Handy–Bessis bounds for the well 0.1 exp(x) + 2 exp(−x)

A particle on the whole line has H = p² + V, with V = 0.1 exp(x) + 2 exp(−x) and ħ = 2m = 1. Bound the lowest level, E₀.

Bounds are rounded outwards (lower ones down, upper ones up). Widths and widening factors come from the printed numbers.

In z = eˣ the potential is 0.1z + 2z⁻¹, and a prime is d/dx = z d/dz. The lowest state has no node, so μₜ = ∫zᵗψ dx are the moments of a positive measure. For a test function h, (H − E)h = R with
  R = −h″ + (0.1z + 2z⁻¹ − E)h.
At E = E₀, ∫Rψ dx = 0. Taking h = zᵗ for any integer t gives
  0.1μₜ₊₁ − [t² + E]μₜ + 2μₜ₋₁ = 0
With μ₀ = 1, in terms of E and μ₁,
  μ₋₁ = 0.5E − 0.05μ₁
  μ₋₂ = −0.05 + 0.25E + 0.25E² − 0.025μ₁ − 0.025Eμ₁
  μ₂ = −20 + 10μ₁ + 10Eμ₁
  μ₋₃ = (−40 + 180E + 250E² + 50E³ − 19μ₁ − 25Eμ₁ − 5E²μ₁)/400
  μ₃ = −800 − 200E + 380μ₁ + 500Eμ₁ + 100E²μ₁

Their Hankel matrix must be positive, also when weighted by z. Where that fails, some h has R > 0, which the integral above forbids at E₀. At E = 1.2,
  h = z⁴ − 800z³ + 240000z² − 16000000z + 514000000 − 400000000z⁻¹ + 160000000z⁻² − 20000000z⁻³ + 1000000z⁻⁴
  h″ = 16z⁴ − 7200z³ + 960000z² − 16000000z − 400000000z⁻¹ + 640000000z⁻² − 180000000z⁻³ + 16000000z⁻⁴
  R = 0.1z⁵ − 97.2z⁴ + 32162z³ − 2849600z² + 87080000z − 688800000 + 1924000000z⁻¹ − 1634000000z⁻² + 524100000z⁻³ − 57200000z⁻⁴ + 2000000z⁻⁵
R is positive for z > 0, with minimum 7.2×10⁵ at z ≈ 4.47. As h > 0 too, the local energy E + R/h exceeds E, and E₀ > 1.2 (Barta).
The table has the best bounds found as more moments are used, each with an exactly checked h. Diagonalization guides the search for E. The interval's width is relative to the first excitation energy, E₁ − E₀ ≈ 1.55.

moments | matrix size | E₀ | width | seconds
z⁻¹ to z | 2 | ≥ 0.89 | — | 0.02
z⁻² to z² | 3 | ≥ 0.89 | — | 0.02
z⁻³ to z³ | 4 | ≥ 1.11 | — | 0.02
z⁻⁴ to z⁴ | 5 | [1.11, 5.27] | 2.7 | 0.04
z⁻⁵ to z⁵ | 6 | [1.23, 5.27] | 2.6 | 0.04
z⁻⁶ to z⁶ | 7 | [1.23, 2.93] | 1.1 | 0.05
z⁻⁷ to z⁷ | 8 | [1.31, 2.93] | 1.0 | 0.05
z⁻⁸ to z⁸ | 9 | [1.31, 2.36] | 0.68 | 0.06
z⁻¹⁰ to z¹⁰ | 11 | [1.37, 2.12] | 0.48 | 0.09
z⁻¹² to z¹² | 13 | [1.41, 1.99] | 0.37 | 0.1
z⁻¹⁴ to z¹⁴ | 15 | [1.44, 1.91] | 0.30 | 0.2
z⁻¹⁶ to z¹⁶ | 17 | [1.46, 1.86] | 0.26 | 0.3

With moments from z⁻¹⁶ to z¹⁶: leaving out the matrix weighted by z widens the interval to [1.03, 1.86], by a factor of 2.1.